Making a bootstrap see the offset charge of a circuit of four Josephson junctions on three islands

Superconducting islands 1, 2 and 3 and the ground, 0, are joined by the junctions 1–0, 1–2, 1–3 (area 0.5, two pairs at a time) and 3–0. A junction of the default area, 1, has capacitance C and Josephson energy 0.5, in units of e²/2C. A further capacitance 2C joins each of 1–2 and 2–3. H = 4(n − g)ᵀc⁻¹(n − g) + V, where c is the capacitance matrix in units of C, nⱼ = −i ∂/∂φⱼ counts Cooper pairs, with no cut-off, the offset charges are g = (0.25, 0, 0), and
  V = −0.5 cos φ₁ − 0.5 cos φ₃ − 0.5 cos(φ₁ − φ₂) − 0.25 cos(2φ₁ − 2φ₃).
Bound the ground energy E₀.

Bounds, including those on the charging energy, ε and the shift, are rounded outwards (lower ones down, upper ones up). Gaps and percentages come from the printed numbers.

Here c = [4.5, −3, −0.5; −3, 5, −2; −0.5, −2, 3.5], so the charging energy at g = 0 is (27n₁² + 46n₁n₂ + 34n₁n₃ + 31n₂² + 42n₂n₃ + 27n₃²)/11. With the offsets it is (432n₁² + 736n₁n₂ + 544n₁n₃ + 496n₂² + 672n₂n₃ + 432n₃² − 216n₁ − 184n₂ − 136n₃ + 27)/176. With uⱼ = exp(iφⱼ), n − g has the same commutators as n, so squares alone can't prove more than the ground energy at g = 0. But charges are integers, which makes each of these products P nonnegative:
  n₁(n₁ − 1), n₂(n₂ − 1), n₃(n₃ − 1), (n₁ + n₂)(n₁ + n₂ − 1), (n₁ + n₃)(n₁ + n₃ − 1), (n₂ + n₃)(n₂ + n₃ − 1), (n₁ − n₃)(n₁ − n₃ − 1), (n₁ − n₂)(n₁ − n₂ − 1), (n₂ − n₃)(n₂ − n₃ − 1), (n₁ + n₂ + n₃)(n₁ + n₂ + n₃ − 1)

Subtracting
  0.2(n₁ + n₂)(n₁ + n₂ − 1) + 0.5(n₁ + n₂ + n₃)(n₁ + n₂ + n₃ − 1)
leaves the charging energy (1544n₁² + 2448n₁n₂ + 1840n₁n₃ + 1864n₂² + 2480n₂n₃ + 1720n₃² − 464n₁ − 304n₂ − 240n₃ + 135)/880, which is at least 0.1125 for all real n. Its offset can only raise the energy, so E₀ ≥ 0.1125 + min ε, where ε is the local energy of any exp F under (193n₁² + 306n₁n₂ + 230n₁n₃ + 233n₂² + 310n₂n₃ + 215n₃²)/110 + V. Take
  F = 0.23 cos φ₁ + 0.21 cos φ₃ + 0.33 cos(φ₁ − φ₂) + 0.04 cos(2φ₁ − 2φ₃)
  ∂₁F = −0.23 sin φ₁ − 0.33 sin(φ₁ − φ₂) − 0.08 sin(2φ₁ − 2φ₃)
  ∂₂F = 0.33 sin(φ₁ − φ₂)
  ∂₃F = −0.21 sin φ₃ + 0.08 sin(2φ₁ − 2φ₃)
  ε = (−338984 − 212200 cos φ₁ − 60720 cos φ₂ − 197000 cos φ₃ + 102097 cos 2φ₁ + 111090 cos(φ₁ + φ₃) − 111090 cos(φ₁ − φ₃) − 308000 cos(φ₁ − φ₂) + 94815 cos 2φ₃ − 33600 cos(2φ₁ − φ₃) + 60720 cos(2φ₁ − φ₂) − 28704 cos(φ₁ − 2φ₃) − 55440 cos(φ₁ − φ₂ + φ₃) + 55440 cos(φ₁ − φ₂ − φ₃) + 19600 cos(2φ₁ − 2φ₃) + 130680 cos(2φ₁ − 2φ₂) − 42240 cos(φ₁ + φ₂ − 2φ₃) + 28704 cos(3φ₁ − 2φ₃) + 33600 cos(2φ₁ − 3φ₃) + 42240 cos(3φ₁ − φ₂ − 2φ₃) + 11392 cos(4φ₁ − 4φ₃))/2200000
A sum of squares proves ε ≥ −0.51, so E₀ ≥ −0.3975. On the charge states (−1, 1, 0), (0, 0, −1), (0, 0, 0), (0, 0, 1), (1, −1, 0), (1, 0, 0),
  H = [251/176, 0, −0.25, 0, 0, 0; 0, 595/176, −0.25, 0, 0, 0; −0.25, −0.25, 27/176, −0.25, −0.25, −0.25; 0, 0, −0.25, 323/176, 0, 0; 0, 0, −0.25, 0, 1.0625, 0; 0, 0, −0.25, 0, 0, 243/176],
and the vector (0.17, 0.07, 1, 0.13, 0.23, 0.18) gives E₀ ≤ −0.041.

Level L imposes ⟨O†O⟩ ≥ 0 on products of up to L of V's exponentials, or up to L − 1 and one charge, and ⟨O†PO⟩ ≥ 0 on products of up to L − 1. The duals are checked exactly. The gap is the distance to the best upper bound, relative to the shift E₀(g) − E₀(0) ≈ 0.130.

L | free moments | lower bound without P | with P | gap | seconds
1 | 41 | −0.42 | −0.35 | 2.1 | 0.07
2 | 437 | −0.2169 | −0.0909 | 0.062 | 21

A trial state with all |nⱼ| ≤ 9 gives E₀ ≤ −0.0828. At g = 0, the last bound without P and a similar trial state put E₀(0) in [−0.2169, −0.2124], so the shift lies in [0.1215, 0.1341]. At level 2 the heaviest term with P is about 0.73 O†PO, with P = (n₁ + n₂ + n₃)(n₁ + n₂ + n₃ − 1) and O ≈ 1 − 0.1u₃⁻¹ − 0.1u₁⁻¹, rounded to tenths and without any smaller terms.

kept at level 2 (selected cases) | lower bound | part of the full gain
no P | −0.2169 | 0%
only ⟨P⟩ ≥ 0 | −0.1324 | 67.1%
only single islands' P | −0.1766 | 32.0%
only P = n₁(n₁ − 1) | −0.1842 | 26.0%
only P = n₂(n₂ − 1) | −0.2169 | 0%
only P = n₃(n₃ − 1) | −0.2169 | 0%
only P = (n₁ + n₂)(n₁ + n₂ − 1) | −0.1505 | 52.7%
only P = (n₁ + n₃)(n₁ + n₃ − 1) | −0.1953 | 17.1%
only P = (n₂ + n₃)(n₂ + n₃ − 1) | −0.2169 | 0%
only P = (n₁ + n₂ + n₃)(n₁ + n₂ + n₃ − 1) | −0.1134 | 82.1%
everything | −0.0909 | 100%

The last optimum without P has ⟨n⟩ = g, and its least ⟨P⟩ is ⟨(n₁ + n₂)(n₁ + n₂ − 1)⟩ = −0.16, which no integer charge allows.

As the first offset varies:

g₁ | E₀, from level 2 and a trial state
0 | [−0.2169, −0.2124]
0.1 | [−0.1969, −0.1911]
0.2 | [−0.1356, −0.1284]
0.3 | [−0.0383, −0.0294]
0.4 | [0.077, 0.089]